Which operators carry a lower bound: one C–H σ bond and one C–O σ bond of hydroxyacetone with its C4–O5 bond stretched to 1.65 Å

Hydroxyacetone (C₃H₆O₂, SMILES CC(=O)CO, with its heavy atoms numbered from the left), with its C4–O5 bond stretched from 1.40 to 1.65 Å. Bond lengths in Å: C4–H9 1.10. We keep 4 electrons in 4 localized RHF/6-31G orbitals, and freeze the other 36. Filled in the mean field: 1 = σ(C4–H9), 2 = σ(C4–O5). Empty: 3 = σ*(C4–O5), 4 = σ*(C4–H9).

Let a_p and b_p remove an up and a down electron from orbital p, and E_pq = a_p†a_q + b_p†b_q. Then H = Σ h_pq E_pq + ½ Σ (pq|rs) (E_pq E_rs − δ_qr E_ps) is defined by these rounded integrals, with h_pq = h_qp and (pq|rs) = (qp|rs) = (rs|pq). Any others are set to zero. That can drop small repulsion integrals, apart from their mean field, which we add to h. With that and the rounding, this H is only a model of the active space. Energies are in millihartree.
h11 = −2115, h22 = −2070, h33 = −1521, h44 = −1239, h12 = −104, h13 = −58, h14 = −145, h23 = −107, h24 = −35, h34 = −46
(11|11) = 685, (11|22) = 361, (11|33) = 424, (11|44) = 633, (22|22) = 668, (22|33) = 609, (22|44) = 360, (33|33) = 620, (33|44) = 423, (44|44) = 635
(12|12) = 13, (13|13) = 26, (14|14) = 158, (23|23) = 184, (24|24) = 12, (34|34) = 23
(11|12) = 9, (11|13) = 2, (11|14) = 3, (11|23) = 101, (11|24) = 23, (11|34) = 11, (22|12) = 19, (22|13) = 32, (22|14) = 76, (22|23) = −79, (22|34) = 14, (33|12) = 16, (33|13) = 23, (33|14) = 103, (33|23) = −11, (33|34) = 6, (44|12) = 5, (44|14) = −15, (44|23) = 101, (44|24) = 18, (44|34) = 6
(12|13) = 17, (12|14) = 11, (12|23) = 8, (12|24) = 10, (12|34) = 14, (13|14) = 8, (13|23) = −2, (13|24) = 13, (13|34) = 21, (14|23) = 40, (14|24) = −6, (14|34) = −7, (23|24) = 7, (23|34) = −6, (24|34) = 15

E₀ is the lowest energy of this finite-basis H for 4 electrons with total spin 0. ⟨H⟩ is linear in the moments γ_pq = ⟨E_pq⟩ and Γ(pq|rs) = ⟨E_pq E_rs⟩ − δ_qr γ_ps, the spin-free one- and two-electron reduced density matrices (RDMs). As H is real, we can take the state to be real, with γ_pq = γ_qp and Γ(pq|rs) = Γ(rs|pq) = Γ(qp|sr). Minimizing ⟨H⟩ over all values of the moments that meet a chosen set of necessary conditions is a semidefinite program, and gives a lower bound (the variational 2-RDM method, or bootstrap).

Our operators are the excitations E_pq, the triplet excitations M_pq = √6 b_p†a_q, the singlet pairs S_pq = b_q a_p + b_p a_q, the triplet pairs T_pq = √6 a_q a_p, the hole pairs S† and T†, and c_p = √2 a_p and c†. The square roots only clear fractions. Averaging a state over all directions of its spin leaves γ and Γ unchanged, so we always do so, for trial states too. Then γ and Γ determine the averages of our operators' products. Normal ordering gives
⟨E_pq†E_rs⟩ = δ_pr γ_qs + Γ(qp|rs)
⟨M_pq†M_rs⟩ = 3δ_pr γ_qs − Γ(qp|rs) − 2Γ(qs|rp)
⟨S_pq†S_rs⟩ = Γ(pr|qs) + Γ(ps|qr)
For holes, add 2δ_pq w_rs + 2δ_rs w_pq − δ_ps w_rq − δ_rq w_ps to each Γ(pq|rs), where w = δ − γ.

The N-representability conditions that we impose are:
- Sum rules, two for the number of electrons and one for the total spin: R = Σ γ_pp − 4, R_pq = Σ_r Γ(pq|rr) − 3γ_pq and V_pq = Σ_r Γ(pr|rq) are zero.
- Box bounds: 0 ≤ γ_pp ≤ 2, 0 ≤ Γ(pp|qq) ≤ 4, and any other γ is within ±1 and Γ within ±2.
- ⟨A†A⟩ ≥ 0 for each single operator A above.
- The square O†O has ⟨O†O⟩ ≥ 0 for every real combination O of the operators in a chosen basis, so that their moment matrix ⟨A†B⟩ is positive semidefinite. It has a block for each type of operator, and the constant 1 counts as type E. Complete blocks give the P (S, T), Q (S†, T†) and G (E, M) conditions.

This H is small enough to diagonalize, so we do that first. To make a trial state, we take the main kets of the exact lowest state, and optimize and round their amplitudes. This trial state, which we don't normalize, gives an upper bound. In its kets, pq creates the singlet pair a_p†b_q† + a_q†b_p†, and pp creates a_p†b_p†.
ψ = 500|11 22⟩ − 71|11 33⟩ − 46|22 44⟩ + 7|11 23⟩ + 7|12 34⟩ + 7|33 44⟩ − 6|22 33⟩ − 4|12 33⟩ − 4|14 23⟩ − 3|12 44⟩ − 2|11 34⟩ − 2|22 34⟩
Its energy is U ≈ −5642.720, and its correlation energy, counted from its first ket, is 44. The orbitals hold 1.98, 1.96, 0.04 and 0.02 electrons. By the gap we mean U minus the lower bound, and by a gain or loss a rise or fall of the lower bound. We also use E₀ to judge our progress and decide when to stop.

We start with all 73 operators in the basis. The bound is then −5644.111, and the gap is 1.391. Adding the T1 and T2 conditions as well, ⟨O†O + OO†⟩ ≥ 0 for every cubic O, would leave 0.151. The question is which of our operators the bound needs, if we let the gap grow to a limit of about 16. Choices are made before rounding, and ties or very near ties are broken arbitrarily. Gains, losses and computed bounds follow from the rounded gaps, so a very small gain or loss shows as zero. Moments, matrix entries, weights and other diagnostics are each rounded from unrounded values, so they can disagree in the last digits, or show as zero when small. Numbers are computed in floating point unless they are called proved. Proved bounds are rounded outwards, and the windows between them come from the printed numbers, as do percentages. By the minimizer we mean the optimal moments, taken near their analytic centre if they aren't unique.

Leaving aside the smallest blocks:
block | operators | gap without it | gap with no other block
E | 17 | 31.6 | 38.5
M | 16 | 4.29 | 41.1
S | 10 | 2.361 | 622
S† | 10 | 2.442 | 521
T | 6 | 1.391 | 4696
T† | 6 | 1.391 | 4696

The dual solution is a certificate: it writes ⟨H⟩ as the bound plus nonnegative terms, such as weighted squares. A term's slack is its value in ψ, so the slacks add up to the gap and show where the bound, or ψ, falls short. In a tight certificate, an operator's square can therefore have a large weight only if the operator nearly annihilates ψ. A certificate's split into squares isn't unique, so squares that we quote in different places can come from different splits.

These are some of the certificate's main squares:
weight | operator | slack
393 | E14 + 0.22 E33 + 0.17 E22 − 0.38 + … | 0.13
288 | E22 + 0.97 E33 − 0.5 E23 − 2.01 + … | 0.36
215 | E23 + 0.17 E12 − 0.16 E34 + 0.14 E32 + … | 0.18
83 | M23 + 0.25 M22 − 0.14 M32 + 0.12 M14 + … | 0.06
74 | M14 − 0.29 M33 − 0.25 M22 + 0.11 M13 + … | 0.06
The sum E22 + E33 counts the electrons in σ(C4–O5) and σ*(C4–O5) together, and that number fluctuates much less than its parts: its variance is 0.00081 in ψ, against 0.080 for E33 alone.
The sum E22 + E33 counts the electrons in σ(C4–O5) and σ*(C4–O5) together, and that number fluctuates much less than its parts: its variance is 0.00081 in ψ, against 0.079 for E22 alone.
To see why E23 and E32 go together, note that E23|11 33⟩ = E32|11 22⟩. These kets have amplitudes −71 and 500 in ψ, so they cancel in E23 + 0.14 E32. Its square averages to 0.0027 in ψ, against 0.042 for E23 alone.

We first remove the whole of blocks T, c and c†, which leaves a gap of 1.391. We then try removing each operator in turn, and drop E11, E44, M12, M21, M24, M34, M43, M44, S13, S24, S13†, S24†, S34†, T12† and T34†, which add little. That leaves a gap of 1.449. From here we remove one operator at a time. Removing an operator is like adding an infinite ε to its diagonal entry in the moment matrix. As ε grows, the bound falls at the rate Z, the operator's diagonal entry in the certificate's Gram matrix. But Z shrinks as other operators take over, at first over the range r = −Z/(dZ/dε). So Zr is a rough guide to the loss. It is usually too low, and far too low if the others can't take over fully. One extra solve gives Z and r for every operator, from the interior-point solver's Hessian on the central path at a barrier weight of gap/200. The first time, we try every removal by solving again. After that we try the four with the least Zr, five at random, and those that lost least when last tried. We take the one that loses least, and the tables show it with a random sample of the others that we tried.

Next we remove M42, which leaves a gap of 1.468.

With 43 operators left, the gap is 1.468. We try 11 removals, and show 9.
operator | Z | r | Zr | loss
E14 | 374 | 0.011 | 4.1 | 13.82
E31 | 0.035 | 0.84 | 0.029 | 0.045
M14 | 81 | 0.0032 | 0.26 | 1.299
M31 | 0.0062 | 3.8 | 0.024 | 0.035
S12 | 0.10 | 0.64 | 0.064 | 0.119
S14 | 17 | 0.0010 | 0.017 | 0.110
S22 | 0.83 | 0.065 | 0.054 | 0.600
T13† | 0.94 | 0.033 | 0.031 | 0.054
T24† | 0.45 | 0.084 | 0.038 | 0.058
We remove M31, which moves an electron from σ(C4–H9) to σ*(C4–O5) and flips its spin.
The new minimizer has Γ(33|33) = 0.0425 (0.0400 in ψ) and Γ(11|33) = 0.0792 (0.0807 in ψ). For A = M33, B = M11, C = M32 and D = M31,
⟨A†A⟩ = 3γ33 − 3Γ(33|33) = 0.00295
⟨A†B⟩ = −Γ(11|33) − 2Γ(13|31) = 0.00205, ⟨B†B⟩ = 3γ11 − 3Γ(11|11) = 0.00251
⟨A†C⟩ = 3γ23 − 3Γ(23|33) = 0.0825, ⟨B†C⟩ = −Γ(11|23) − 2Γ(12|31) = 0.0010, ⟨C†C⟩ = 3γ22 − 2Γ(22|33) − Γ(23|32) = 5.87
⟨A†D⟩ = 3γ13 − 3Γ(13|33) = −0.0264, ⟨B†D⟩ = −3Γ(11|13) = 0.027, ⟨C†D⟩ = 3γ12 − 2Γ(12|33) − Γ(13|32) = 0.00, ⟨D†D⟩ = 3γ11 − 2Γ(11|33) − Γ(13|31) = 5.82
So O = A − 0.8B − 0.014C + 0.01D has ⟨O†O⟩ = −0.00024, against 0.0062 in ψ.

Next we remove these, with the gap after each: T24† → 1.560; T13† → 1.586.

With 40 operators left, the gap is 1.586. We try 10 removals, and show 8.
operator | Z | r | Zr | loss
E24 | 12 | 0.0017 | 0.020 | 3.97
E41 | 4.0 | 0.86 | 3.4 | 9.46
M13 | 2.3 | 0.021 | 0.048 | 0.105
S14 | 19 | 0.0010 | 0.019 | 0.103
S12† | 4.1 | 0.0064 | 0.026 | 0.035
S14† | 20 | 0.0017 | 0.034 | 0.077
S33† | 1.0 | 0.11 | 0.11 | 0.851
T14† | 10 | 0.0047 | 0.047 | 0.252
We remove S12†, which puts a singlet pair into σ(C4–H9) and σ(C4–O5).
The new minimizer has Γ(13|22) = −0.018 (0.000 in ψ; coefficient 64 in ⟨H⟩, counting every term with this moment) and Γ(11|24) = −0.006 (0.000 in ψ; coefficient 46 in ⟨H⟩). For A = S14†, B = S12† and C = S23†,
⟨A†A⟩ = 2 − γ11 − γ44 + Γ(11|44) + Γ(14|41) = 0.0022
⟨A†B⟩ = −γ24 + Γ(11|24) + Γ(12|41) = −0.0050, ⟨B†B⟩ = 2 − γ11 − γ22 + Γ(11|22) + Γ(12|21) = 0.0048
⟨A†C⟩ = Γ(12|43) + Γ(13|42) = −0.0017, ⟨B†C⟩ = −γ13 + Γ(12|23) + Γ(13|22) = −0.0008, ⟨C†C⟩ = 2 − γ22 − γ33 + Γ(22|33) + Γ(23|32) = 0.002
So O = A + 0.8B + 0.5C has ⟨O†O⟩ = −0.0046, against 0.0040 in ψ.

Next we remove S14†, which leaves a gap of 1.680.

With 38 operators left, the gap is 1.680. We try 14 removals, and show 8.
operator | Z | r | Zr | loss
E12 | 31 | 0.059 | 1.8 | 37.1
E31 | 0.054 | 1.2 | 0.065 | 0.166
M13 | 3.3 | 0.020 | 0.066 | 0.119
S11 | 0.40 | 0.30 | 0.12 | 0.675
S12 | 0.095 | 0.79 | 0.075 | 0.132
S22† | 29 | 0.0014 | 0.041 | 1.307
S23† | 11 | 0.0016 | 0.018 | 0.145
T14† | 10 | 0.0046 | 0.046 | 0.230
We remove M13, which moves an electron from σ*(C4–O5) to σ(C4–H9) and flips its spin.
The new minimizer has Γ(11|34) = 0.005 (0.001 in ψ; coefficient 22 in ⟨H⟩). For A = M14, B = M13, C = M23 and D = M41,
⟨A†A⟩ = 3γ44 − 2Γ(11|44) − Γ(14|41) = 0.0550
⟨A†B⟩ = 3γ34 − 2Γ(11|34) − Γ(13|41) = −0.0040, ⟨B†B⟩ = 3γ33 − 2Γ(11|33) − Γ(13|31) = 0.014
⟨A†C⟩ = −2Γ(12|34) − Γ(14|32) = 0.029, ⟨B†C⟩ = −2Γ(12|33) − Γ(13|32) = 0.000, ⟨C†C⟩ = 3γ33 − 2Γ(22|33) − Γ(23|32) = 0.13
⟨A†D⟩ = −3Γ(14|14) = 0.558, ⟨B†D⟩ = −3Γ(13|14) = 0.043, ⟨C†D⟩ = −2Γ(13|24) − Γ(14|23) = 0.12, ⟨D†D⟩ = 3γ11 − 2Γ(11|44) − Γ(14|41) = 5.94
So O = A + 0.5B − 0.1C − 0.1D has ⟨O†O⟩ = −0.0041, against 0.0016 in ψ.

Next we remove S12, which leaves a gap of 1.865.

With 36 operators left, the gap is 1.865. We try 12 removals, and show 7.
operator | Z | r | Zr | loss
E21 | 19 | 0.094 | 1.8 | 22.19
M14 | 85 | 0.0057 | 0.48 | 1.57
M33 | 41 | 0.0071 | 0.29 | 0.297
S11 | 0.31 | 0.39 | 0.12 | 0.692
S44 | 21 | 0.0023 | 0.048 | 1.118
S23† | 11 | 0.0016 | 0.018 | 0.078
T14† | 13 | 0.0047 | 0.061 | 0.165
We remove S23†, which puts a singlet pair into σ(C4–O5) and σ*(C4–O5).
The new minimizer has Γ(12|13) = −0.005 (0.000 in ψ; coefficient 34 in ⟨H⟩). For A = S23†, B = S11† and C = S44†,
⟨A†A⟩ = 2 − γ22 − γ33 + Γ(22|33) + Γ(23|32) = 0.002
⟨A†B⟩ = 2Γ(12|13) = −0.0094, ⟨B†B⟩ = 4 − 4γ11 + 2Γ(11|11) = 0.038
⟨A†C⟩ = 2Γ(24|34) = 0.001, ⟨B†C⟩ = 2Γ(14|14) = −0.374, ⟨C†C⟩ = 4 − 4γ44 + 2Γ(44|44) = 3.96
So O = A + 0.9B + 0.1C has ⟨O†O⟩ = −0.012, against 0.0055 in ψ.

Next we remove these, with the gap after each: M11 → 2.021; T14† → 2.136; T23† → 2.136.

With 32 operators left, the gap is 2.136. We try 10 removals, and show 6.
operator | Z | r | Zr | loss
E31 | 0.10 | 1.8 | 0.18 | 0.513
M14 | 91 | 0.0075 | 0.68 | 1.85
S22 | 0.38 | 0.20 | 0.076 | 0.696
S33 | 19 | 0.0046 | 0.087 | 0.99
S22† | 37 | 0.0020 | 0.074 | 1.14
S44† | 0.42 | 0.52 | 0.22 | 0.306
We remove S44†, which puts a singlet pair into σ*(C4–H9).
The new minimizer has Γ(13|13) = −0.06 (−0.02 in ψ; coefficient 26 in ⟨H⟩) and Γ(24|24) = −0.032 (0.000 in ψ; coefficient 12 in ⟨H⟩). For A = S11†, B = S22†, C = S33† and D = S44†,
⟨A†A⟩ = 4 − 4γ11 + 2Γ(11|11) = 0.037
⟨A†B⟩ = 2Γ(12|12) = 0.011, ⟨B†B⟩ = 4 − 4γ22 + 2Γ(22|22) = 0.085
⟨A†C⟩ = 2Γ(13|13) = −0.120, ⟨B†C⟩ = 2Γ(23|23) = −0.573, ⟨C†C⟩ = 4 − 4γ33 + 2Γ(33|33) = 3.91
⟨A†D⟩ = 2Γ(14|14) = −0.378, ⟨B†D⟩ = 2Γ(24|24) = −0.06, ⟨C†D⟩ = 2Γ(34|34) = 0.02, ⟨D†D⟩ = 4 − 4γ44 + 2Γ(44|44) = 3.96
So O = A + 0.9B + 0.16C + 0.1D has ⟨O†O⟩ = −0.024, against 0.0024 in ψ.

Next we remove these, with the gap after each: M33 → 2.820; M22 → 3.03.

With 29 operators left, the gap is 3.03. We try 8 removals, and show 5.
operator | Z | r | Zr | loss
E31 | 0.17 | 1.7 | 0.29 | 0.63
E42 | 0.11 | 4.4 | 0.48 | 0.81
S34 | 4.4 | 0.028 | 0.12 | 1.11
S44 | 18 | 0.014 | 0.25 | 4.60
S33† | 1.2 | 0.43 | 0.52 | 1.16
We remove E31, which moves an electron from σ(C4–H9) to σ*(C4–O5). That makes S33 matter more: its loss rises from 2.16 to 3.85.
The new minimizer has Γ(13|14) = −0.07 (−0.01 in ψ; coefficient 16 in ⟨H⟩) and Γ(13|13) = −0.09 (−0.02 in ψ; coefficient 26 in ⟨H⟩). For A = E13, B = E14, C = E41 and D = E31,
⟨A†A⟩ = γ33 + Γ(13|31) = 0.0061
⟨A†B⟩ = γ34 + Γ(13|41) = 0.0059, ⟨B†B⟩ = γ44 + Γ(14|41) = 0.023
⟨A†C⟩ = Γ(13|14) = −0.069, ⟨B†C⟩ = Γ(14|14) = −0.189, ⟨C†C⟩ = γ11 + Γ(14|41) = 1.98
⟨A†D⟩ = Γ(13|13) = −0.095, ⟨B†D⟩ = Γ(13|14) = −0.069, ⟨C†D⟩ = Γ(13|41) = 0.00, ⟨D†D⟩ = γ11 + Γ(13|31) = 1.94
So O = A + 0.6B + 0.1C + 0.07D has ⟨O†O⟩ = −0.0048, against 0.010 in ψ.

Next we remove E42, which leaves a gap of 4.33.

With 27 operators left, the gap is 4.33. We try 9 removals, and show 8.
operator | Z | r | Zr | loss
E21 | 30 | 0.17 | 5.1 | 25.49
M14 | 134 | 0.047 | 6.3 | 5.40
S14 | 88 | 0.013 | 1.1 | 73.7
S22 | 0.80 | 0.46 | 0.37 | 25.30
S34 | 7.2 | 0.015 | 0.11 | 1.84
S11† | 5.1 | 0.083 | 0.42 | 1.24
S22† | 53 | 0.012 | 0.64 | 1.36
S33† | 1.5 | 0.49 | 0.74 | 1.36
We remove S11†, which puts a singlet pair into σ(C4–H9).
The new minimizer has Γ(12|12) = −0.023 (0.003 in ψ; coefficient 13 in ⟨H⟩), Γ(13|13) = −0.11 (−0.02 in ψ; coefficient 26 in ⟨H⟩), γ11 = 1.976, γ22 = 1.951, γ33 = 0.05, Γ(11|11) = 1.974, Γ(22|22) = 1.948, Γ(23|23) = −0.30 and Γ(33|33) = 0.05. For O = S22† + 0.8 S11† + 0.2 S33†,
⟨O†O⟩ = [4 − 4γ22 + 2Γ(22|22)] + 0.64[4 − 4γ11 + 2Γ(11|11)] + 0.04[4 − 4γ33 + 2Γ(33|33)] + 3.2Γ(12|12) + 0.8Γ(23|23) + 0.64Γ(13|13) = 0.092 + 0.028 + 0.156 − 0.074 − 0.240 − 0.070 = −0.108, against 0.031 in ψ.

With 26 operators left, the gap is 5.57. We try 12 removals, and show 7.
operator | Z | r | Zr | loss
E13 | 57 | 0.019 | 1.1 | 120.2
E33 | 272 | 0.073 | 20 | 159.9
E43 | 27 | 0.11 | 3.0 | 4.66
M23 | 29 | 0.0088 | 0.26 | 3.15
S33 | 69 | 0.043 | 3.0 | 52.1
S22† | 43 | 0.011 | 0.47 | 0.12
S33† | 1.1 | 0.38 | 0.42 | 0.12
We remove S22†, which puts a singlet pair into σ(C4–O5).
The new minimizer has Γ(22|22) = 1.944 (1.956 in ψ) and Γ(23|23) = −0.299 (−0.278 in ψ; coefficient 184 in ⟨H⟩). For A = S22† and B = S33†,
⟨A†A⟩ = 4 − 4γ22 + 2Γ(22|22) = 0.084
⟨A†B⟩ = 2Γ(23|23) = −0.598, ⟨B†B⟩ = 4 − 4γ33 + 2Γ(33|33) = 3.89
So O = A + 0.15B has ⟨O†O⟩ = −0.0079, against 0.00038 in ψ.

Next we remove these, with the gap after each: S33† → 5.69; S23 → 6.64.

With 23 operators left, the gap is 6.64. We try 9 removals, and show 6.
operator | Z | r | Zr | loss
E12 | 53 | 0.11 | 5.8 | 52.8
E34 | 84 | 0.038 | 3.2 | 6.88
S11 | 1.0 | 1.3 | 1.3 | 51.6
S14 | 21 | 0.0067 | 0.14 | 72.2
S34 | 11 | 0.019 | 0.21 | 1.50
S44 | 30 | 0.0075 | 0.23 | 28.0
We remove S34, which takes a singlet pair from σ*(C4–O5) and σ*(C4–H9). That makes E32 matter more: its loss rises from 31.1 to 58.3.
The new minimizer has Γ(34|44) = −0.036 (0.00 in ψ; coefficient 12 in ⟨H⟩), Γ(13|14) = −0.15 (−0.01 in ψ; coefficient 16 in ⟨H⟩), Γ(11|11) = 1.97, Γ(14|14) = −0.20, Γ(33|44) = 0.02, Γ(34|43) = −0.01 and Γ(44|44) = 0.02. For O = S34 + 0.9 S44 + 0.2 S11,
⟨O†O⟩ = [Γ(33|44) + Γ(34|43)] + 1.62Γ(44|44) + 0.08Γ(11|11) + 3.6Γ(34|44) + 0.8Γ(13|14) + 0.72Γ(14|14) = 0.01 + 0.03 + 0.16 − 0.13 − 0.12 − 0.14 = −0.19, against 0.053 in ψ.

With 22 operators left, the gap is 8.14. We try 14 removals, and show 7.
operator | Z | r | Zr | loss
E32 | 8.9 | 1.5 | 13 | 58.3
E34 | 99 | 0.043 | 4.3 | 16.01
M23 | 40 | 0.062 | 2.5 | 4.09
M32 | 1.1 | 1.6 | 1.8 | 6.01
S11 | 0.85 | 1.3 | 1.1 | 51.2
S14 | 18 | 0.0060 | 0.11 | 72.1
S44 | 26 | 0.0078 | 0.20 | 27.1
We remove M23, which moves an electron from σ*(C4–O5) to σ(C4–O5) and flips its spin.
The new minimizer has Γ(22|33) = 0.031 (0.003 in ψ) and Γ(12|34) = 0.013 (−0.016 in ψ; coefficient 28 in ⟨H⟩). For A = M23, B = M14 and C = M32,
⟨A†A⟩ = 3γ33 − 2Γ(22|33) − Γ(23|32) = 0.10
⟨A†B⟩ = −2Γ(12|34) − Γ(14|32) = −0.05, ⟨B†B⟩ = 3γ44 − 2Γ(11|44) − Γ(14|41) = 0.08
⟨A†C⟩ = −3Γ(23|23) = 0.95, ⟨B†C⟩ = −2Γ(13|24) − Γ(14|23) = 0.29, ⟨C†C⟩ = 3γ22 − 2Γ(22|33) − Γ(23|32) = 5.80
So O = A + 0.5B − 0.2C has ⟨O†O⟩ = −0.14, against 0.037 in ψ.

Every removal that we try now would take the gap past our limit, so we stop. A check of all the removals shows that the cheapest, of M41, would raise it to 19.88. We end with these 21 operators, for which the bound is −5654.95 and the gap is 12.23:
Block E: all but E11, E31, E42 and E44
Block M: M14, M32, M41
Block S: S11, S14, S22, S33, S44

Losses don't add. Two operators that can stand in for each other lose more together than the sum, and two that need each other lose less. We try a random 40 of the 155 pairs that share an orbital or a block. These are the three that lose most relative to the sum, the two that lose least, and three more at random:
A | B | without A | without B | without both
1 | E23 | 371 | 331 | 576
1 | E34 | 371 | 17.03 | 1081
E21 | E43 | 109.4 | 68.0 | 286.3
E24 | E34 | 412 | 17.03 | 420
E32 | S22 | 62.0 | 39.0 | 398
E34 | E43 | 17.03 | 68.0 | 352
S14 | S33 | 72.4 | 65.9 | 137.8
S22 | S33 | 39.0 | 65.9 | 88.8

For comparison, a greedy search upwards from an empty basis picks these, with the gap after each: S12, S13, S24 and S34 → 2919; S14, S22 and S33 → 2047; S23 → 1548; S44 → 1241; S11 → 622; T13, T24 and T34 → 453; T14 → 348; T12 → 235.6; T23 → 145.1; S22† and S23† → 99.9; S12† → 68.8; S11† → 54.9; S24† → 43.0.

For a proof in whole numbers, we take the conditions that we chose, and leave out operators or split blocks wherever that loses little. We then search for whole numbers near their sum-of-squares certificate for 10⟨H⟩, by lattice reduction and simulated annealing, having found nothing good enough for 2⟨H⟩ or 4⟨H⟩. Each Gram matrix Z below is given by its lower triangle. It is positive semidefinite, since in Gaussian elimination every pivot is positive, and so Σ Z_AB ⟨A†B⟩ ≥ 0.

1: 15131
E22: −7633 3852
E14: −1367 688 3178
E23: 2735 −1419 372 2540
E33: −5658 2852 920 −848 2189
E24: 366 −180 −100 120 −230 1314
E34: 755 −392 −97 −55 −300 302 1100
E13: −642 320 130 −60 210 130 −300 888
E12: −1522 747 143 70 578 18 204 322 606
E21: 1279 −647 65 55 −468 64 83 170 43 313
E43: −835 422 −16 −21 300 150 −235 174 71 −64 163
E32: 442 −229 211 442 −120 70 11 −20 5 10 −5 87
E41: −147 72 392 124 110 −60 −54 80 45 17 7 35 59
Pivots: 15131, 1.4, 3053, 871, 14, 724, 509, 514, 40, 13, 17, 0.06, 0.05

M14: 1148
M41: −122 13
M32: −65 7 4
Pivots: 1148, 0.03, 0.08

S33: 1429
S14: 255 543
S44: 175 −93 91
S22: 239 41 30 40
S11: 65 −3 16 11 4
Pivots: 1429, 497, 39, 0.02, 0.01

Single squares, with |O|² = O†O: 718|M33|²
Sum rules: −10343 R + 3734 R11 + 100 R12 − 120 R22 + 2020 R23 + 460 R24 + 497 R33 + 220 R34 + 3699 R44 − 317 V11 + 80 V12 + 40 V13 + 72 V14 − 472 V22 − 304 V23 − 100 V24 − 311 V33 − 100 V34 − 722 V44
Subtract the averages of all these from 10⟨H⟩. For example, these coefficients of 10⟨H⟩ split as follows:
γ23: −2140 = 3920 (E) − 6060 (sum rules)
Γ(11|23): 2020 = 2020 (sum rules)
Γ(12|21): 130 = 919 (E) − 789 (sum rules)
Γ(14|14): 1580 = 784 (E) + 732 (M) + 64 (S)
Γ(14|23): 800 = 670 (E) + 130 (M)
Γ(22|23): −1580 = −3296 (E) + 1716 (sum rules)
Γ(23|23): 1840 = 884 (E) + 956 (S)
The remainder is −56503 − 16γ11 − 8γ22 + 6γ33 + 14γ44 − 4Γ(11|22) + 9Γ(11|33) + 676Γ(11|44) + 17Γ(22|33) + 21Γ(22|44) + 21Γ(33|33) + 34Γ(33|44) + 16Γ(44|44), which by the box bounds is at least −56567.
So E₀ ≥ −56567/10. The computed bound was −5654.95, so this shorter proof gives up 1.75.

With the trial state, we have proved −5656.70 ≤ E₀ ≤ −5642.71, a window of 13.99, or 32% of ψ's correlation energy. Our earlier diagonalization gave E₀ ≈ −5642.87, so the lower bound is off by 13.83 and the upper by 0.16.